N-representability conditions beyond T1 and T2: 5 electrons in 6 orbitals of MgAs at 3.65 Å

MgAs, with its nuclei 3.65 Å apart along z. We keep 5 electrons in 6 localized ROHF/def2-TZVP orbitals of the doublet, and freeze the other 40. Filled in the mean field: 1 = s(Mg), 2 = px(As). Half filled: 3 = py(As). Empty: 4 = pz(As), 5 = px(Mg), 6 = pz(Mg).

H = Σ h_pq E_pq + ½ Σ (pq|rs)(E_pq E_rs − δ_qr E_ps), where E_pq = a_p†a_q + b_p†b_q, and a and b annihilate up and down electrons. Our bounds are for this finite model, defined by these rounded integrals, with h_pq = h_qp, (pq|rs) = (qp|rs) = (rs|pq) and all others zero. All energies are in millihartree.
h11 = −1014, h22 = −1285, h33 = −1294, h44 = −1273, h55 = −786, h66 = −813, h14 = 113, h16 = −108, h25 = 30, h46 = 27
(11|11) = 272, (11|22) = 157, (11|33) = 156, (11|44) = 176, (11|55) = 249, (11|66) = 255, (22|22) = 373, (22|33) = 336, (22|44) = 330, (22|55) = 136, (22|66) = 145, (33|33) = 386, (33|44) = 334, (33|55) = 133, (33|66) = 144, (44|44) = 369, (44|55) = 148, (44|66) = 160, (55|55) = 256, (55|66) = 230, (66|66) = 262
(12|12) = 3, (13|13) = 2, (14|14) = 25, (15|15) = 51, (16|16) = 56, (23|23) = 21, (24|24) = 21, (25|25) = 4, (26|26) = 2, (34|34) = 21, (36|36) = 1, (45|45) = 5, (46|46) = 3, (56|56) = 15
(11|14) = 28, (11|16) = 11, (11|25) = 8, (11|46) = 1, (22|14) = −49, (22|16) = 33, (22|25) = −22, (22|46) = 8, (33|14) = −50, (33|16) = 33, (33|25) = −19, (33|46) = 8, (44|14) = −54, (44|16) = 35, (44|25) = −17, (44|46) = 9, (55|14) = 31, (55|16) = 1, (55|25) = 9, (66|14) = 25, (66|16) = −5, (66|25) = 7, (66|46) = −3
(12|15) = 5, (12|24) = −6, (12|26) = 1, (12|45) = 2, (12|56) = 2, (13|34) = −6, (13|36) = 1, (14|16) = −9, (14|25) = 7, (14|46) = −1, (15|24) = −1, (15|26) = 3, (15|45) = 15, (15|56) = −1, (16|25) = 1, (16|46) = 9, (23|35) = −2, (24|45) = −2, (24|56) = −2, (25|46) = −1, (26|45) = 1, (26|56) = 2

We want a narrow window on the energy E of the lowest doublet. What should we reach for if even the three-index conditions T1 and T2 aren't enough? The variational 2-RDM (two-electron reduced density matrix) lower bound, or bootstrap, is a semidefinite program. Its unknowns are the one- and two-body moments (expectation values), and it minimizes ⟨H⟩ under conditions that the true state meets. The moments that it finds, the minimizer, need not be those of any state. They can be taken real, and averaged over spin rotations and the changes of orbitals' signs that leave H unchanged. For an open shell, averaging over rotations makes the program smaller but the bound weaker. We start with the sum rules ⟨N⟩ = 5, ⟨E_pq N⟩ = 5⟨E_pq⟩ and ⟨S²⟩ = ¾, and with ⟨O†O⟩ ≥ 0 for every O that removes two electrons (the P condition), adds two (Q) or moves one (G). Once we have added the three-index conditions, we set a target for the gap. At each step we try several further conditions, and keep the cheapest that meets the target, or else the cheapest that gains at least nine tenths as much as the best.

For orbital 1, say, n1 = E11, m1 = 2 − n1, q1 = n1 − 1, S1 is its spin, and z1, s1 and d1 project on zero, single and double occupation. A configuration lists the number of electrons in each orbital. The upper bound comes from a trial state, here the lowest doublet eigenvector, at −3709.363. Its main configurations, with their weights rounded down, are 211100 52.1%, 111101 24.9%, 211001 14.4%, 111200 4.6%, 111002 1.5%, 011102 1.0%. Numbers are computed in floating point unless they are called proved. Proved bounds are rounded outwards. Unproved energies and gains can be off by 1 in their last digit, as we round them so that they add up. Working uses the printed numbers, an expectation value given without working uses the unrounded moments, and a 0 may be a small number rounded.

P, Q and G give −3731.356, which leaves a gap of 21.993. We show a few of the moments, rounded, in units of 10⁻³. We mostly pick ones that differ a lot from the trial state's, or that a test below depends on.
moment | meaning | trial state | minimizer
m1n5 | holes in s(Mg) times electrons in px(Mg) | 44 | 135
m1q4 | holes in s(Mg) times excess electrons in pz(As) | 30 | 139
S1·S2 | spin correlation of s(Mg) and px(As) | −125 | −221
S1·S3 | spin correlation of s(Mg) and py(As) | −132 | −224
S2·S4 | spin correlation of px(As) and pz(As) | −204 | 35
S3·S4 | spin correlation of py(As) and pz(As) | −225 | 58
E41 | an electron from s(Mg) to pz(As) | −388 | −291
Against the trial state, the minimizer changes the terms of H that move no electrons by −6.23. Among the others, it saves most on moving an electron from s(Mg) to pz(As) (−8.71), then a pair from s(Mg) to pz(Mg) (−2.87), then a pair from s(Mg) to px(Mg) (−2.75).

Erdahl's T1 condition is ⟨O†O + OO†⟩ ≥ 0 for any sum O of products of three annihilators. The three-body terms cancel. T2 is like T1, but for products of a creator followed by two annihilators. The negative eigenvalues of the whole T1 matrix, over spin orbitals, add up to −885 in those units, with most weight on products of the orbitals 146 (23%), 145 (9%), 234 (8%) and 334 (5%). Those of T2 add up to −3314, led by 1†13 (7%), 1†12 (6%), 1†14 (5%) and 3†16 (4%).

To find the numbered tests, we scan thousands of simple inequalities at the minimizer, and pick a few that it breaks, favouring short ones with a large estimated gain.

(1) An odd number of electrons in s(Mg), pz(As), px(Mg) and pz(Mg) leaves a net spin. With Y = m1 − q4 − n5 − n6 and T = S1 + S4 + S5 + S6, Y + 2Tz is odd, so its square is at least 1, and averaging over rotations gives 3Y² + 4T² ≥ 3.
⟨Y²⟩ = ⟨1 + m1 + n5 + n6 + 2 z1 − s4 + 2 d5 + 2 d6 − 2 m1q4 − 2 m1n5 − 2 m1n6 + 2 q4n5 + 2 q4n6 + 2 n5n6⟩ = 1000 + 432 + 88 + 385 + 2(48) − 618 + 2(22) + 2(27) − 2(139) − 2(135) − 2(325) + 2(21) + 2(−99) + 2(15) = 157
⟨T²⟩ = ⟨¾ s1 + ¾ s4 + ¾ s5 + ¾ s6 + 2 S1·S4 + 2 S1·S5 + 2 S1·S6 + 2 S4·S5 + 2 S4·S6 + 2 S5·S6⟩ = ¾(336) + ¾(618) + ¾(44) + ¾(330) + 2(−174) + 2(8) + 2(60) + 2(−24) + 2(−188) + 2(3) = 366
⟨3Y² + 4T² − 3⟩ = 3(157) + 4(366) − 3000 = −1065, which is impossible. The trial state gives 81.

(2) The spin of s(Mg) can't pair fully with px(As), py(As) and pz(As) at once. They have spin j ≤ 3/2, and its product with a spin ½ is at least −(j + 1)/2. So S1·(S2 + S3 + S4) ≥ −(5/4) s1.
⟨(5/4) s1 + S1·S2 + S1·S3 + S1·S4⟩ = (5/4)(336) + (−221) + (−224) + (−174) = −199, which is impossible. The trial state gives 21.6.

T2′ extends T2 by letting each of its two squares add its own single annihilators, on any of the same orbitals, to O.
Adding all of T1, which costs 2695, leaves 15.970. Adding all of T2′ as well, which costs 30201, leaves 2.034.

Step 1. Together they give −3711.397, which leaves a gap of 2.034. We set a target of 0.2. The unit is now 10⁻⁴.
moment | meaning | trial state | minimizer
s2 | px(As) singly occupied | 9985 | 9562
S1·S3 | spin correlation of s(Mg) and py(As) | −1323 | −1438
S2·S4 | spin correlation of px(As) and pz(As) | −2041 | −1416
S3·S5 | spin correlation of py(As) and px(Mg) | 2 | −128
E61² | a pair from s(Mg) to pz(Mg) | −1497 | −1684
Against the trial state, the minimizer changes the terms of H that move no electrons by −5.90. Among the others, it saves most on moving a pair from s(Mg) to pz(Mg) (−1.05), then two electrons from s(Mg) and px(As) to pz(As) and px(Mg) (−0.77), then a pair from s(Mg) to px(Mg) (−0.77).

(3) While s(Mg) holds one electron, the other orbitals have spin 0 or 1, to make ½ in all. Then S1·S = ½(S² + S1² − (S − S1)²) is ¾ or −¼. So S1·S ≥ −¼ s1.
⟨S1·S⟩ = ⟨¾ s1 + S1·S2 + S1·S3 + S1·S4 + S1·S5 + S1·S6⟩ = ¾(2986) + (−1352) + (−1438) + (−1091) + 42 + 536 = −1063.5
⟨¼ s1 + S1·S⟩ = ¼(2986) + (−1063.5) = −317, which is impossible. The trial state gives 52.

(4) W = 3 S3·S5 + 2 S2·S5 vanishes unless px(Mg) has an unpaired electron. If only orbital 3 has one too, W ≥ −9/4, and if only 2 has, W ≥ −3/2. If both have, W is 5/4 in the quartet and −5/4 ± ½√7 in the doublets. So, rounding down, W ≥ −(21/8) s5.
⟨(21/8) s5 + 3 S3·S5 + 2 S2·S5⟩ = (21/8)(217) + 3(−128) + 2(−121) ≈ −56, which is impossible. The trial state gives 45.

We can ask that a few orbitals have a positive reduced density matrix, with only the electron numbers and spins that the other orbitals can complete. Its higher moments are new unknowns, shared with any other condition on those orbitals. Three-positivity is ⟨O†O⟩ ≥ 0 for every O with terms of degree one and three, with the three-body moments as new unknowns.
A condition's cost is its number of Lagrange multipliers: one for an equation or inequality, and r(r + 1)/2 for each spin block with r rows, which makes 2034 for P, Q and G. Its least eigenvalue is that of its matrix at the current minimizer, in the moments' units, with a row for each distinct product of operators. Its gain is the rise in the bound when we add it and solve again. A density matrix has a row for each allowed state. Higher moments are chosen to make the least eigenvalue as large as possible, even where kept conditions share them.
To search for good orbitals for a type and size of condition, we find its least eigenvalue on up to 20 sets, and try those where it is lowest. Other candidates may just take the orbitals of a numbered test.
condition | cost | least eigenvalue | gain
(3) for every choice of orbitals | 6 | – | 0.823
density matrix of {2,3,5} | 104 | −1.2 | 0.052
(4) for every choice of orbitals | 120 | – | 0.020
density matrix of {1,2,3,4} | 846 | −2.1 | 0.548
density matrix of {1,2,3,6} | 846 | −2.0 | 0.266
density matrix of {2,3,4,6} | 846 | −2.0 | 0.458
density matrices of all triples | 2080 | −1.2 | 0.095
three-positivity on {2,3,4,6} | 5732 | −20 | 0.148
three-positivity on {1,2,3,4,6} | 21330 | −45 | 0.765
three-positivity on {2,3,4,5,6} | 21330 | −29 | 0.356
We keep (3) for every choice of orbitals, and the gap falls to 1.211.

Step 2.
moment | meaning | trial state | minimizer
s2 | px(As) singly occupied | 9985 | 9765
S2·S4 | spin correlation of px(As) and pz(As) | −2041 | −1728
S2·S5 | spin correlation of px(As) and px(Mg) | 0 | −60
S3·S5 | spin correlation of py(As) and px(Mg) | 2 | −71
E41E52 | electrons from s(Mg) to pz(As) and from px(As) to px(Mg) | −242 | −611

(5) W = 3 S2·S5 + 2 S3·S5 vanishes unless px(Mg) has an unpaired electron. If only orbital 2 has one too, W ≥ −9/4, and if only 3 has, W ≥ −3/2. If both have, W is 5/4 in the quartet and −5/4 ± ½√7 in the doublets. So, rounding down, W ≥ −(21/8) s5.
⟨(21/8) s5 + 3 S2·S5 + 2 S3·S5⟩ = (21/8)(114) + 3(−60) + 2(−71) = −22.75, which is impossible. The trial state gives 43.

The Brillouin conditions are ⟨[H, E_pq]⟩ = 0, which holds in any eigenstate.
condition | cost | least eigenvalue | gain
Brillouin conditions | 15 | – | 0.002
density matrix of {2,3,5} | 104 | −0.55 | 0.010
(5) for every choice of orbitals | 120 | – | 0.005
density matrix of {1,2,3,6} | 846 | −0.40 | 0.026
density matrix of {1,2,4,5} | 846 | −0.46 | 0.156
density matrix of {2,3,4,6} | 846 | −0.56 | 0.123
three-positivity on {1,2,4,5} | 5732 | −5.4 | 0.081
three-positivity on {1,2,3,4,6} | 21330 | −13 | 0.247
three-positivity on {1,2,4,5,6} | 21330 | −14 | 0.478
The last addition has cut the gain of the density matrix of {1,2,3,6} from 0.266 to 0.026. We keep three-positivity on {1,2,4,5,6}, and the gap falls to 0.733.

Step 3.
moment | meaning | trial state | minimizer
s2 | px(As) singly occupied | 9985 | 9929
S2·S4 | spin correlation of px(As) and pz(As) | −2041 | −1781
S3·S5 | spin correlation of py(As) and px(Mg) | 2 | −26
E41 | an electron from s(Mg) to pz(As) | −3881 | −3851
E41E52 | electrons from s(Mg) to pz(As) and from px(As) to px(Mg) | −242 | −366

condition | cost | least eigenvalue | gain
density matrix of {2,3,5} | 104 | −0.05 | 0.007
density matrix of {1,2,3,6} | 846 | −0.65 | 0.179
density matrix of {2,3,4,5} | 846 | −0.08 | 0.035
density matrix of {2,3,4,6} | 846 | −0.36 | 0.170
three-positivity on {1,2,3,6} | 5732 | −11 | 0.078
three-positivity on {1,2,3,4,6} | 21330 | −14 | 0.365
three-positivity on {1,2,3,5,6} | 21330 | −11 | 0.103
The last addition has raised the gain of the density matrix of {1,2,3,6} from 0.026 to 0.179. We keep three-positivity on {1,2,3,4,6}, and the gap falls to 0.368.

Step 4.
moment | meaning | trial state | minimizer
q2 | excess electrons in px(As) | −10 | 29
s2 | px(As) singly occupied | 9985 | 9889
S3·S5 | spin correlation of py(As) and px(Mg) | 2 | −32
E51² | a pair from s(Mg) to px(Mg) | −1599 | −1650
E61² | a pair from s(Mg) to pz(Mg) | −1497 | −1573
Against the trial state, the minimizer changes the terms of H that move no electrons by −0.48. Among the others, it saves most on moving a pair from s(Mg) to pz(Mg) (−0.43), then a pair from s(Mg) to px(Mg) (−0.26), then two electrons from s(Mg) and px(As) to pz(As) and px(Mg) (−0.22).

condition | cost | least eigenvalue | gain
density matrix of {2,3,5} | 104 | −0.01 | 0.003
density matrix of {1,2,3,4} | 846 | −0.04 | 0.063
density matrix of {1,2,3,6} | 846 | −0.38 | 0.109
density matrix of {2,3,4,5} | 846 | −0.08 | 0.045
three-positivity on {1,2,4,5} | 5732 | 0.05 | 0.000
three-positivity on {1,2,3,4,5} | 21330 | −0.20 | 0.015
three-positivity on {1,3,4,5,6} | 21330 | 0.08 | 0.010
The last addition has raised the gain of the density matrix of {2,3,4,5} from 0.035 to 0.045. We keep the density matrix of {1,2,3,6}, and the gap falls to 0.259.

We stop here, at our limit of four steps.

These four additions cost 43512, and fall short of the target. Leaving out each addition in turn would lose 0.059, 0.666, 0.295 and 0.109. With our additions but without T2′, the gap would be 0.345. For the member of the multiplet with Sz = S, which S₊ annihilates, instead of the average over rotations, P, Q, G, T1 and T2′ alone would leave 0.340.

For the conditions that we kept, the Lagrange multipliers write H as a constant plus terms with nonnegative expectation values (a sum-of-squares certificate, too long to print). Rounding them and the trial state, checking in exact arithmetic and rounding the result outwards proves −3709.622 ≤ E ≤ −3709.362.
Evaluating the certificate in the trial state shows where the remaining gap is, rounded so as to add up: 0.001 in all of T1, 0.056 in all of T2′, 0.050 in (3) for every choice of orbitals, 0.058 in three-positivity on {1,2,4,5,6}, 0.084 in three-positivity on {1,2,3,4,6} and 0.010 in the density matrix of {1,2,3,6}. The other conditions have under 0.001 each.